Strictly correlated electrons in As⁺ 1s² (2s,2p)⁸ (3s,3p)⁸ 3d¹⁰ (4s,4p)⁴

In the continuum and atomic units, As⁺ is given a spherical model density ρ by Slater's rules, with ζ rounded to two decimals. Each shell's radial distribution is ∝ r²ⁿ exp(−2ζr): 1s² has n = 1, ζ = 33 − 0.3 = 32.7; (2s,2p)⁸ has n = 2, ζ = (33 − 7·0.35 − 2·0.85)/2 → 14.43; (3s,3p)⁸ has n = 3, ζ = (33 − 7·0.35 − 8·0.85 − 2)/3 → 7.25; 3d¹⁰ has n = 3, ζ = (33 − 9·0.35 − 18)/3 → 3.95; (4s,4p)⁴ has n = 3.7, ζ = (33 − 3·0.35 − 18·0.85 − 10)/3.7 → 1.8. Pairs at distance d repel with w = 1/d. V is the least mean repulsion of any plan, a joint distribution of the 32 positions with density ρ.

Bounds on V and on integrals are rounded outwards (lower ones down, upper ones up), and percentages come from the printed numbers unless stated otherwise. The tangent's constant term is rounded down, and Lieb and Oxford's integral is replaced by an upper bound.

Per electron, the shells have
shell | ⟨1/r⟩ | ⟨r⟩ | ⟨r²⟩ | mean 1/d with itself and later shells
1s | 32.7 | 0.0459 | 0.00281 | 20.44, 7.064, 2.416, 1.317, 0.4865
2sp | 7.21 | 0.173 | 0.0360 | 5.242, 2.373, 1.314, 0.4865
3sp | 2.42 | 0.483 | 0.266 | 1.872, 1.241, 0.4861
3d | 1.32 | 0.886 | 0.897 | 1.020, 0.4807
4sp | 0.486 | 2.33 | 6.09 | 0.3873
The Hartree energy is U = ½∬ρρ/d ≈ 2·20.44 + 16·7.064 + 16·2.416 + 20·1.317 + 8·0.4865 + 32·5.242 + 64·2.373 + 80·1.314 + 32·0.4865 + 32·1.872 + 80·1.241 + 32·0.4861 + 50·1.020 + 40·0.4807 + 8·0.3873 ≈ 911.2. The unrounded terms give 911.185, which is used below.

For a closed-form bound, project each position stereographically to a unit vector X in four dimensions, with r = 0.25 on the equator. Then 1/d = cc′/|X − X′| for c² = 0.5/(0.0625 + r²). By its tangent in |X − X′|² near 1.45², 1/|X − X′| is at least 0.7064 + 0.328 X·X′. The pair sums are squares of Σc and ΣcX less self-terms, and a mean square is at least the squared mean. With ∫ρc ≥ 45.23, ∫ρc² ≤ 84.90 and |∫ρcX| ≥ 0.80, this gives V ≥ ½[0.7064(45.23² − 84.90) + 0.328(0.80² − 84.90)] ≥ 678.

Lieb and Oxford's inequality gives V ≥ U − 1.68∫ρ^(4/3) ≥ U − 1.68·100.6 ≥ 742.

Upper bounds. The mean number N(r) within r is 1, 2, … at r = 0.0394, 0.0670, 0.0939, 0.117, 0.139, 0.160, 0.183, 0.208, 0.237, 0.271, 0.309, 0.350, 0.391, 0.431, 0.470, 0.510, 0.552, 0.594, 0.640, 0.688, 0.741, 0.799, 0.864, 0.937, 1.02, 1.13, 1.27, 1.48, 1.81, 2.25, 2.81. Cut ρ into 3200 thin shells of equal weight, deal them into 100 equally likely configurations, optimize each one's angles and rotate it at random. Placing electrons at N(r) = t, 1 + t, 2 + t, … for 0 < t < 1 gives V ≤ 773.07, the zigzag t, 2 − t, 2 + t, 4 − t, 4 + t, … gives 771.59, and annealing the deal gives 771.34 (30 s).

Lower bounds. Suppose w ≥ g = u(r) + u(r′) + Σ_{l≤L} K_l(r, r′) P_l(cos θ) at all radii and mutual angles θ, where each kernel K_l is positive semidefinite. Summed over all pairs and self-pairs, its term is a sum of squared multipole moments, which average at least those of ρ (zero for l > 0). So V ≥ 31∫ρu + ½∬ρρK₀ − ½Σ∫ρK_l(r, r). A semidefinite program finds g in 22 radial splines, and interval arithmetic checks it everywhere, lowering it slightly where needed. Gaps to the best plan are relative to U − V ≈ 140:
L | unknowns | V ≥ | gap | time | g at r = r′ = 0.51
0 | 253 | 600.47 | 122% | 7 s | 0.98
1 | 506 | 738.70 | 23% | 17 s | 1.38 + 0.61 cos θ
2 | 759 | 761.50 | 7.0% | 19 s | 1.51 + 0.80 cos θ + 0.27 P₂
3 | 1012 | 769.28 | 1.5% | 20 s | 1.60 + 0.96 cos θ + 0.46 P₂ + 0.16 P₃
4 | 1265 | 770.46 | 0.63% | 27 s | 1.63 + 1.02 cos θ + 0.54 P₂ + 0.23 P₃ + 0.06 P₄
6 | 1771 | 770.58 | 0.54% | 35 s | 1.64 + 1.04 cos θ + 0.57 P₂ + 0.26 P₃ + 0.08 P₄ + 0.01 P₅
8 | 2277 | 770.63 | 0.51% | 65 s | 1.64 + 1.05 cos θ + 0.58 P₂ + 0.26 P₃ + 0.09 P₄ + 0.02 P₅
Terms of g under 0.005 in size are left out.

So 770.63 ≤ V ≤ 771.34, and rounding outwards, −140.56 ≤ V − U ≤ −139.84. What follows is uncertified. In the best plan, multipole fluctuations account for 3% of the unrounded gap (l = 1), 4% (l = 2), 4% (l = 3), 3% (l = 4), 3% (l = 5) and 3% (l = 7). The rest is any other l, w − g on the plan's pairs, and discretization. The point-charge-plus-continuum model of V − U, −1.451∫ρ^(4/3) + 0.005317∫|∇ρ|²/ρ^(4/3) ≈ −145.66 + 5.73 = −139.93, lies inside that bracket.

The bound's derivative approximates the Kantorovich potential v = δV/δρ; a trap −v would balance the repulsion. The last three columns are averages over the best plan, for an electron at r and for the count within r:
r | N(r) | ρ | v − v(3.8) | r² × outward force | distance to nearest neighbour | count's variance
0.017 | 0.21 | 7417 | 107 | 0.05 | 0.082 | 0.2
0.029 | 0.60 | 3534 | 105 | 0.20 | 0.074 | 0.2
0.12 | 4.13 | 253 | 80.2 | 3.26 | 0.12 | 0.4
0.19 | 7.31 | 90 | 66.8 | 5.92 | 0.16 | 0.3
0.3 | 10.77 | 22 | 52.5 | 9.31 | 0.24 | 0.5
0.44 | 14.23 | 10 | 40.9 | 12.90 | 0.34 | 0.4
0.58 | 17.67 | 5.5 | 33.0 | 16.01 | 0.42 | 0.9
0.75 | 21.16 | 2.5 | 26.2 | 19.02 | 0.54 | 0.9
0.98 | 24.52 | 0.96 | 19.8 | 22.12 | 0.66 | 1.5
1.5 | 28.07 | 0.13 | 11.3 | 25.90 | 1.0 | 0.6
3.2 | 31.44 | 0.0070 | 1.49 | 29.56 | 2.4 | 0.3
3.8 | 31.80 | 0.0020 | 0 | 30.11 | 2.9 | 0.2

How closely the rounded series for g follow w at r = r′ = 0.51 (rounded and not yet lowered, they can slightly exceed it):
θ | w | L = 1 | L = 2 | L = 4 | L = 8
15° | 7.51 | 1.97 | 2.53 | 3.33 | 3.46
30° | 3.79 | 1.91 | 2.37 | 2.93 | 2.99
45° | 2.56 | 1.81 | 2.14 | 2.42 | 2.44
60° | 1.96 | 1.69 | 1.88 | 1.95 | 1.95
75° | 1.61 | 1.54 | 1.61 | 1.61 | 1.61
90° | 1.39 | 1.38 | 1.38 | 1.38 | 1.38
105° | 1.24 | 1.22 | 1.20 | 1.24 | 1.23
120° | 1.13 | 1.08 | 1.08 | 1.14 | 1.13
150° | 1.01 | 0.85 | 0.99 | 1.01 | 1.02
180° | 0.98 | 0.77 | 0.98 | 0.98 | 0.98

Each program's dual is a relaxed pair distribution. In any plan 32 + 2⟨Σ_{i<j} P_l(cos θ)⟩ is a mean square, but these distributions need to keep it nonnegative only for l ≤ L:
l | L = 1 | L = 2 | L = 4 | L = 8 | plan
1 | 0.4 | 0.2 | 0.3 | 0.3 | 0.4
2 | −446 | 2.2 | 1.3 | 1.2 | 2.0
3 | 75 | −435 | 2.1 | 2.3 | 3
4 | 376 | 329 | 13 | 12 | 13
5 | −19 | 2.0 | −72 | 30 | 23
6 | −232 | 311 | 183 | 123 | 102